H in a tube of radius 1.5, m = 1: a moment bootstrap for the energy, and which identities to add

An electron moves at distance r from a charge 1 fixed at the origin, and at distance ρ from the z axis. A hard wall confines it to ρ ≤ 1.5. E is the lowest level with angular momentum 1 about the z axis. In atomic units
  H = −∇²/2 + V, with V = −1/r.
A large variational calculation gives E ≈ 2.41754 (computed). The task is to prove a lower bound without a basis set.

The configurations are 0 ≤ ρ ≤ r with ρ ≤ 1.5. The lowest state is unique and has no nodes beyond those that its symmetry forces, so it is χ times a function of r and ρ, where χ = x + iy. As ∇²χ = 0, ∇²(χf) = χΔf, where Δf = ∇²f + 2∇χ·∇f/χ. Then
  |∇r|² = 1, |∇ρ|² = 1, ∇r·∇ρ = ρ/r, Δr = 4/r, Δρ = 3/ρ.

Let ψ be the lowest state, ⟨X⟩ the mean of X with weight |ψ|², and g = ∇ ln(ψ/χ). For any function f, ⟨f(H − E)⟩ = 0, which after integrating by parts reads
  ⟨f|g|²/2 + f(V − E) − Δf/4⟩ = 0.
For any vector field Y, integrating by parts gives
  ⟨Y·g + div Y/2⟩ = 0,
where div includes the weight |χ|², so that div(h∇v) = ∇h·∇v + hΔv. Here Y and ∇f must stay bounded near the charges, have no jumps, and grow at most like a power, so that no boundary term is left. The bootstrap keeps a few of these identities, forgets that they come from a wave function, and allows any probability distribution of the configuration and of g that satisfies them. The bound is the lowest energy of any allowed distribution. An identity that this distribution already satisfies can't improve it alone. One that it violates may not either, if other distributions tie with it. To prove a bound, add the identities with multipliers, so that f and Y become sums. Completing the square in g gives
  ⟨f(V − E) − Δf/4 + div Y/2 − |Y|²/(2f)⟩ ≤ 0, provided that f ≥ 0.
So if the function in these brackets is nowhere negative with E₀ in place of E, then (E − E₀)⟨f⟩ ≥ 0, and E ≥ E₀. “Proved” means that this was verified rigorously for all configurations by Bernstein subdivision. Proved bounds are rounded down, and the gaps and their percentages come from the bounds and E as printed. Limits are for ε → 0⁺, and a vanishing probability can still add to a mean that is large there. The distributions are rounded, so they meet even the kept identities only to within about 3% of their terms.

Each round scans a list of 16 simple identities for single additions, taking each f with its matching Y. It also looks for groups, by adding all the identities up to some degree and, if they gain, dropping the least useful in turn. It sets aside additions that gain too little, are numerically doubtful, or would bring more than 6 new identities or 17 in all. Of the rest it keeps the one with the largest estimate of ln(old gap/new gap)/(n + 1), even if another has a better bound. Here n is the number of identities added, and the gap is to the computed E. Any other additions shown are picked afterwards, and only if their bounds are worse and don't nearly tie. The tests on the distributions also come afterwards, and play no part in the choice.

Start with (1) and (2):
  (1) f = 1: ⟨|g|²⟩/2 − ⟨1/r⟩ − E = 0.
  (2) Y = ∇r: ⟨∇r·g⟩ + 2⟨1/r⟩ = 0.
With f = 1 and Y = 0.5∇r, E ≥ −0.2 is proved, which leaves a gap of 2.6 to the computed E.

Round 1. Some of the candidate identities:
  (3) Y = ρ∇ρ: ⟨ρ∇ρ·g⟩ + 2 = 0.
  (4) f = ρ²: ⟨ρ²|g|²⟩/2 − 2 − ⟨ρ²/r⟩ − E⟨ρ²⟩ = 0.
  (5) Y = ρ²∇r: ⟨ρ²∇r·g⟩ + 3⟨ρ²/r⟩ = 0.
  (6) f = r²: ⟨r²|g|²⟩/2 − 5/2 − ⟨r⟩ − E⟨r²⟩ = 0.
  (7) Y = r²∇r: ⟨r²∇r·g⟩ + 3⟨r⟩ = 0.
  (8) f = r: ⟨r|g|²⟩/2 − ⟨1/r⟩ − 1 − E⟨r⟩ = 0.
  (9) Y = r∇r: ⟨r∇r·g⟩ + 5/2 = 0.
Adding identities to those kept so far would give (computed):
  (3): E ≥ 0.22
  (4) and (5): E ≥ 0.76
  (6) and (7): no gain (meaning under about 1% of what is left to gain)
  (8) and (9): no gain
Keep (4) and (5). Leaving one of them out would give, for example (computed):
  (5) alone: no gain
  (4) alone: E ≥ 0.57
With f = 1 − 0.44ρ² and Y = (0.5 − 0.2ρ²)∇r, E ≥ 0.73 is proved, which leaves a gap of 1.7.

Round 2. Adding identities to those kept so far would give (computed):
  (3): E ≥ 1.25
  (6) and (7): no gain
  (8) and (9): no gain
Keep (3). With f = 1 − 0.4ρ² and Y = (0.57 − 0.3ρ²)∇r + 0.3ρ∇ρ, E ≥ 1.23 is proved, which leaves a gap of 1.2.
The allowed distribution with the lowest energy is about this one (computed), which no wave function has:
  probability 0.52 at r = 0.86, ρ = 0.86 (perpendicular to the axis), with g = −0.494∇r − 0.366∇ρ
  probability 0.31 at r = 1.5, ρ = 1.5 (at the wall, perpendicular to the axis), with g = 1.1∇r − 4.5∇ρ
  probability 0.17 at r = 1/ε, ρ = 0 (far away, along the axis), with g = −0.57∇r

Round 3. Some of the candidate identities, tested on this distribution with E = 1.23:
  (10) f = rρ²: ⟨rρ²|g|²⟩/2 − 2⟨r⟩ − 2⟨ρ²/r⟩ − ⟨ρ²⟩ − E⟨rρ²⟩ = 0.
    Here the left side tends to −∞.
  (11) Y = rρ²∇r: ⟨rρ²∇r·g⟩ + 7⟨ρ²⟩/2 = 0.
    Here the left side is −3.84 + 3.79 ≈ −0.05.
  (6) as above.
    Here the left side tends to −∞.
  (7) as above.
    Here the left side tends to −∞.
  (8) as above.
    Here the left side tends to −∞.
  (9) as above.
    Here the left side tends to −∞.
  (12) f = r³: ⟨r³|g|²⟩/2 − 9⟨r⟩/2 − ⟨r²⟩ − E⟨r³⟩ = 0.
    Here the left side tends to −∞.
  (13) Y = r³∇r: ⟨r³∇r·g⟩ + 7⟨r²⟩/2 = 0.
    Here the left side tends to −∞.
  (14) Y = ρ³∇ρ: ⟨ρ³∇ρ·g⟩ + 3⟨ρ²⟩ = 0.
    Here the left side is −3.84 + 3.25 ≈ −0.59.
Adding identities to those kept so far would give (computed):
  (10) and (11): no gain
  (6) and (7): no gain
  (8) and (9): no gain
  (12) and (13): no gain
  (14): E ≥ 1.44
Keep (14). With f = 1 − 0.41ρ² and Y = (0.52 − 0.13ρ²)∇r + (0.4ρ − 0.17ρ³)∇ρ, E ≥ 1.42 is proved, which leaves a gap of 1.0.
One more round was tried, but did not end in a better proved bound.

With 6 identities, the gap is 38% of the first one.